A sum of squares for the XY model on a triangle with three tails

Each site has a spin ½ with Pauli matrices X, Y, Z, and a string is a product of these. Enclose the lowest eigenvalue E₀ of
  H = 2X₁X₂ + 2X₁X₃ + 2X₁X₄ + 2X₂X₃ + 2X₂X₅ + 2X₃X₆ + Y₁Y₂ + Y₁Y₃ + Y₁Y₄ + Y₂Y₃ + Y₂Y₅ + Y₃Y₆

Giving each term its own lowest eigenvalue, E₀ ≥ −18. The aim is to write the energy as a constant plus squares A†A, whose means cannot be negative. H is unchanged by the site permutations (1 2 3)(4 5 6) and (1 2)(4 5). Average the ground state over the group that these generate, and write ≃ between operators that then have equal means. Then H ≃ 6X₁X₂ + 6X₁X₄ + 3Y₁Y₂ + 3Y₁Y₄. In A†A, two strings with real coefficients leave a cross term only if they commute, and a relative factor i reverses that. Take
  A₁ = 4 + 2X₁X₂ + 6X₁X₃ + 3X₂X₃ + 4iZ₁X₃Y₄
    A₁†A₁ = 81 + 52X₁X₂ + 60X₁X₃ + 48X₂X₃ + 16Y₁X₂X₃Y₄ + 48Y₁Y₄ ≃ 81 + 160X₁X₂ + 16Y₁X₂X₃Y₄ + 48Y₁Y₄
  A₂ = 2X₁X₃ + 2iZ₁X₃Y₄ − iX₂Z₃Y₆
    A₂†A₂ = 9 + 8Y₁Y₄ − 4X₁X₂Y₃Y₆ ≃ 9 + 8Y₁Y₄ − 4Y₁X₂X₃Y₄
  A₃ = 9 + 8X₁X₄ + 2Y₁Y₂ + 2Y₁Y₃
    A₃² = 153 + 144X₁X₄ + 36Y₁Y₂ + 36Y₁Y₃ + 8Y₂Y₃ ≃ 153 + 144X₁X₄ + 80Y₁Y₂
Let W = 3A₁†A₁ + 12A₂†A₂ + 3A₃², and compare it with the energy term by term:
operator | coefficient in W | in 80H
X₁X₂ | 3·160 = 480 | 480
X₁X₄ | 3·144 = 432 | 480
Y₁Y₂ | 3·80 = 240 | 240
Y₁Y₄ | 3·48 + 12·8 = 240 | 240
Y₁X₂X₃Y₄ | 3·16 + 12·(−4) = 0 | 0
1 | 3·81 + 12·9 + 3·153 = 810 | 0
So 80H ≃ W − 810 + 48X₁X₄. As ⟨W⟩ ≥ 0 and no string's mean exceeds 1 in size, E₀ ≥ (−810 − 48)/80 = −10.725.

For an upper bound, take these blocks side by side (unnormalized, with Z = 1 on ↑):
  |↑↑⟩ − 2|↑↓⟩ + 2|↓↑⟩ − |↓↓⟩ on sites 1 and 4, with ⟨X₁⟩ = 4/5, ⟨Y₁⟩ = 0, ⟨X₁X₄⟩ = −1, ⟨Y₁Y₄⟩ = −3/5
  |↑↓⟩ − |↓↑⟩ on sites 2 and 5, with ⟨X₂⟩ = ⟨Y₂⟩ = 0, ⟨X₂X₅⟩ = ⟨Y₂Y₅⟩ = −1
  |↑↑⟩ + 2|↑↓⟩ − 2|↓↑⟩ − |↓↓⟩ on sites 3 and 6, with ⟨X₃⟩ = −4/5, ⟨Y₃⟩ = 0, ⟨X₃X₆⟩ = −1, ⟨Y₃Y₆⟩ = −3/5
A term's mean is the product of its parts' means in the blocks. This gives ⟨H⟩ = 2·(4/5)·(−4/5) + 2·(−1) + 2·(−1) + 2·(−1) − 3/5 − 1 − 3/5 = −9.48.

Hence −10.725 ≤ E₀ ≤ −9.48, a gap of 13% of the trial energy's depth below the spectrum's mean (at 0). Numerically (uncertified) E₀ ≈ −10.5510, so the upper bound has 86% of the slack. Of the unrounded lower bound's slack in the ground state, in shares rounded to add up, the squares in turn hold 23%, 42%, 24%, and the leftover terms 11%.